Band bottom of a hexagonal array of antidots with space group P6/mmm

A particle in the infinite continuum has H = −∇²/(4π²) + V. The cell is spanned by two unit vectors 120° apart and a perpendicular one of length 0.8. With centres in fractional coordinates, V = 1 in balls of radius 0.24 centred at (1/3, 2/3, 1/2) and (2/3, 1/3, 1/2); and V = 0 elsewhere. Bound its least energy E₀.

Bounds are rounded outwards (lower ones down, upper ones up), and each term in a sum's upper bound is rounded up. Percentage widths come from the printed numbers.

The balls fill f = 2×(4π/3)×0.24³/(0.8×√3/2) ≈ 0.1671597 of the cell. So ⟨V⟩ ≈ 0.1671597, its variance is σ² ≈ 0.1392, and 0 ≤ E₀ ≤ 0.1672. Wave vectors are listed in the reciprocal basis, so exp(2πi G·r) is periodic for integers G = (h, j, l), and |G|² = (4/3)[h² + hj + j² + 1.171875l²]. The ground state is periodic, and every wave but the constant has kinetic energy t = |G|² ≥ 4/3. Temple's bound is ⟨V⟩ − σ²/(4/3 − ⟨V⟩) ≥ 0.047. Capping all those t at 4/3 lowers H to 4/3 + V minus 4/3 times the projector on the constant. So E is a lower bound if 4/3 + V − E is positive, with harmonic mean at least 4/3. At E = 0.0997 that mean is 1/(0.1671597/(4/3 + 0.9003) + 0.8328403/(4/3 − 0.0997)) ≈ 1.33342.

The Fourier coefficients are V(G) = V f F S, where F = 3(sin x − x cos x)/x³ at x = 2π|G| × radius, and S is the mean of exp(−2πi G·r) over the centres. Let w sum |V(G)|² over a set of equivalent G, so that by Parseval the w total σ². Off the constant, H ≥ t, so by the Schur complement any E below 4/3 with Σ w/(t − E) ≤ ⟨V⟩ − E is a lower bound. Try E = 0.1111, with F and w calculated from unrounded values:

G | count | t | x | F | S | w | w/(t − 0.1111) ≤
(1, 0, 0) | 6 | 4/3 | 1.74 | 0.728 | −0.5 | 0.02220 | 0.01817
(0, 0, 1) | 2 | 1.5625 | 1.88 | 0.687 | −1 | 0.02637 | 0.01817
(1, 0, 1) | 12 | 139/48 | 2.57 | 0.479 | 0.5 | 0.01922 | 0.00691
(1, 1, 0) | 6 | 4 | 3.02 | 0.341 | 1 | 0.01949 | 0.00502
(2, 0, 0) | 6 | 16/3 | 3.48 | 0.209 | −0.5 | 0.00184 | 0.00036
(1, 1, 1) | 12 | 5.5625 | 3.56 | 0.190 | −1 | 0.01213 | 0.00223
(0, 0, 2) | 2 | 6.25 | 3.77 | 0.138 | 1 | 0.00106 | 0.00018
(2, 0, 1) | 12 | 331/48 | 3.96 | 0.095 | 0.5 | 0.000764 | 0.00012

The remaining 0.0361, or 26% of σ², has t ≥ 91/12 and adds at most 0.00484. The total, 0.05600, is under ⟨V⟩ − E ≥ 0.05605, so E₀ ≥ 0.1111, which beats 0.0997.

Now keep all waves below t = Λ, and write [g] for a function's matrix in them. Schur's bound subtracts ([V²] − [V]²)/(Λ − E) from [V]. Capping the kinetic energy at Λ replaces [V] by [1/(Λ + V − E)]⁻¹ − Λ + E, since a positive g is at least [1/g]⁻¹. Either way, E is a lower bound if t plus that matrix has no eigenvalue below E.

waves | Λ | Ritz (upper) | Schur | capped | width/(⟨V⟩ − E₀) | time
1 | 4/3 | 0.168 | 0.057 | 0.099 | 175% | 4 ms
21 | 4 | 0.133 | 0.120 | 0.122 | 28% | 6 ms
47 | 6.90 | 0.1287 | 0.1245 | 0.1249 | 9.6% | 8 ms
149 | 14.1 | 0.1283 | 0.1266 | 0.1267 | 4.1% | 29 ms
393 | 26.9 | 0.12786 | 0.12729 | 0.12730 | 1.4% | 0.2 s
977 | 148/3 | 0.12774 | 0.12751 | 0.12752 | 0.56% | 2.0 s

So 0.12752 ≤ E₀ ≤ 0.12774. The table's percentages take ⟨V⟩ − E₀ as 0.0394197. From 149 waves on, the width falls about as Λ^−1.6. The Ritz state has kinetic energy 0.031, and 9.7% of its weight in the balls, which fill 17%.

Second-order perturbation theory has Σw/t ≈ 0.01665 + 0.01688 + 0.00664 + 0.00487 + 0.00035 + 0.00218 + 0.00017 + 0.00011, plus at most 0.00477. Its energy, in [0.1145, 0.1194], is provably too low.

At other strengths:

V scaled by | ⟨V⟩ | capped, one wave | E₀ from 393 waves
−1 | −0.1672 | −0.3340 | [−0.2290, −0.2279]
0.25 | 0.0418 | 0.0360 | [0.03885, 0.03891]
1 | 0.1672 | 0.0997 | [0.12730, 0.12786]
4 | 0.6686 | 0.1727 | [0.2878, 0.2923]